Spin conditions in density-matrix bounds: HOB⁺ with B–O–H at 120°, (5e, 5o)

The model geometry is linear, with these bond lengths in Å: B–O 1.22; O–H 0.97. From there the angle B–O–H is set to 120°. H is the Coulomb Hamiltonian of 5 electrons in the 5 natural orbitals of a ²A′ CASSCF/def2-SVP solution, with 4 inner orbitals (4 a′) kept full. This finite model is defined by its integrals in double precision, and its lower bounds say nothing about the continuum.

Orbitals (Cs labels; main atomic weights):
1 (a′): on O; O 2p 84%, B 2p 10%
2 (a″): π(B–O); O 2p 82%, B 2p 17%
3 (a′): on B; B 2s 61%, B 2p 37%
4 (a″): π*(B–O); B 2p 63%, O 2p 14%, non-valence 23%
5 (a′): mixed; B 2p 48%, O 2p 11%, non-valence 33%

The determinant Φ with occupations |22100⟩ and unpaired spins up lies at −99.7041 hartree. E is H's lowest doublet eigenvalue, in millihartree (mEh) from there, and −E will be called the correlation energy. How much does each way of imposing the spin tighten the lower bound, and can the bounds order the doublet and the quartet of this H?

Energy bounds are rounded outwards (lower ones down, upper ones up). The gaps and percentages that follow come from the printed numbers.

⟨H⟩ is linear in the one- and two-electron density matrices (the moments), so its minimum under conditions that every state obeys is a lower bound, here certified in interval arithmetic. The minimizing moments are called the optimum. With annihilators a, occupations n = a†a and their total N, ⟨B†B⟩ ≥ 0 for any linear combination B of monomials aa (D), a†a† (Q) or a†a (G). For aaa (T1) or a†aa (T2), the three-electron terms cancel in ⟨B†B + BB†⟩ ≥ 0. T2′ is ⟨B†B + CC†⟩ ≥ 0, where C is of type a†aa and B adds single annihilators to it.

Full CI (39 ²A′ functions) gives a state Ψ with the leading weights |22100⟩ 0.974, |11111⟩ 0.0099, |20120⟩ 0.0081, |02102⟩ 0.0048, |21110⟩ 0.00092, |11210⟩ 0.00056 and occupations 1.978, 1.971, 1.001, 0.029, 0.021. Ψ proves E ≤ −54.651 and is numerically exact, so a lower bound's gap to that is its own slack. The lowest quartet (⁴A′, led by |21110⟩ 0.979, |12101⟩ 0.011) is at most 522.587 and the lowest sextet (⁶A′, led by |11111⟩ 1.00) is at most 1340.5.

With only ⟨X(N − 5)⟩ = 0, for X = 1 or a†a, every spin is admitted. ⟨X(S_z − 1/2)⟩ = 0 admits every S ≥ 1/2. ⟨S²⟩ = 3/4 can also be put on spin-averaged moments. One can also fix ⟨S²⟩ together with any S_z of the doublet. In the top component, S_z = 1/2, which is Ψ's and has 3 ↑ and 2 ↓ electrons, ⟨S₋S₊⟩ = 3/4 − 1/2×3/2 = 0, so ⟨XS₊⟩ = 0 as well.

Lower bounds on E, with gaps over the correlation energy:
imposed | moments | DQG | DQG+T1 | DQG+T1+T2′ | seconds | ⟨S²⟩ at DQG
no spin | 106 | −58.53 (7.1%) | −55.697 (1.9%) | −54.884 (0.43%) | 0.03/0.05/0.2 | 0.75
S², averaged | 106 | −58.53 (7.1%) | −55.567 (1.7%) | −54.883 (0.42%) | 0.03/0.05/0.2 | 0.75
S_z = 1/2 alone | 249 | −55.679 (1.9%) | −55.261 (1.1%) | −54.746 (0.17%) | 0.07/0.1/0.6 | 0.75
S², S_z = 1/2, S₊ | 249 | −55.652 (1.8%) | −55.260 (1.1%) | −54.744 (0.17%) | 0.08/0.1/0.6 | 0.75

The top component closes 74% of the averaged DQG gap.

Even in the top component, the DQG optimum violates T1, for example on orbitals 1 [on O], 3 [on B] and 5 [mixed]. Take B₁ = a₅↓a₃↓a₁↑ and B₂ = a₅↓a₃↓a₃↑ (braces are anticommutators).
rounded mean of | Ψ | DQG
{B₁†, B₁} = n₁↑n₃↓n₅↓ + (1−n₁↑)(1−n₃↓)(1−n₅↓) = 1 − n₁↑ − n₃↓ − n₅↓ + n₁↑n₃↓ + n₁↑n₅↓ + n₃↓n₅↓ | 0.0050 | 0.0048
{B₂†, B₂} = n₃↑n₃↓n₅↓ + (1−n₃↑)(1−n₃↓)(1−n₅↓) | 0.0003 | −0.0001
{B₁†, B₂} = [n₃↓n₅↓ − (1−n₃↓)(1−n₅↓)]a†₁↑a₃↑ = −(1 − n₃↓ − n₅↓)a†₁↑a₃↑ | −0.0010 | −0.0014
The last column's −0.0001 for B₂ is already impossible, and the cross term makes it worse. For B = B₁ + 3B₂, ⟨B†B + BB†⟩ = 0.0048 − 9×0.0001 − 6×0.0014 = −0.0045, against 0.0017 in Ψ. Alone, this 2×2 block gives E ≥ −55.627, closing 2.5% of the gap.

There too, the DQG optimum violates T2, for example on orbitals 1 [on O], 3 [on B] and 5 [mixed]. Take B₁ = a†₁↓a₅↓a₃↑ and B₂ = a†₁↓a₃↓a₃↑.
rounded mean of | Ψ | DQG
{B₁†, B₁} = (1−n₁↓)n₃↑n₅↓ + n₁↓(1−n₃↑)(1−n₅↓) = n₁↓ − n₁↓n₃↑ − n₁↓n₅↓ + n₃↑n₅↓ | 0.0108 | 0.0103
{B₂†, B₂} = (1−n₁↓)n₃↑n₃↓ + n₁↓(1−n₃↑)(1−n₃↓) | 0.0012 | 0.0006
{B₁†, B₂} = [(1−n₁↓)n₃↑ − n₁↓(1−n₃↑)]a†₅↓a₃↓ = −(n₁↓ − n₃↑)a†₅↓a₃↓ | 0.0030 | 0.0032
In the last column the cross term's size exceeds the Cauchy–Schwarz limit √(0.0103×0.0006) = 0.0025. For B = B₁ − 3B₂, ⟨B†B + BB†⟩ = 0.0103 + 9×0.0006 − 6×0.0032 = −0.0035, against 0.0036 in Ψ. Alone, this 2×2 block gives E ≥ −55.636, closing 1.6% of the gap.

With averaged moments, the DQG optimum violates T1, for example on orbitals 3 [on B] and 4 [π*(B–O)]. For B = a₄↑a₃↓a₃↑, {B†, B} = n₃↑n₃↓n₄↑ + (1−n₃↑)(1−n₃↓)(1−n₄↑) = 1 − n₃↑ − n₃↓ − n₄↑ + n₃↑n₃↓ + n₃↑n₄↑ + n₃↓n₄↑ has the rounded mean 0.000 in the averaged Ψ, but −0.003 in that optimum.

The quartet is bounded with averaged moments and ⟨S²⟩ = 15/4. With the top component's bounds and the two trial energies, that encloses its height above the doublet.
conditions | quartet ≥ | at least | at most
DQG | 457.2 | 457.2 − (−54.651) = 511.851 | 522.587 − (−55.652) = 578.239
DQG+T1 | 467.4 | 467.4 − (−54.651) = 522.051 | 522.587 − (−55.260) = 577.847
DQG+T1+T2′ | 467.5 | 467.5 − (−54.651) = 522.151 | 522.587 − (−54.744) = 577.331
DQG proves that the doublet is the lower of the two in these orbitals, and the last rung pins the splitting to a width of 55.180, or 9.6% of the trial energies' difference.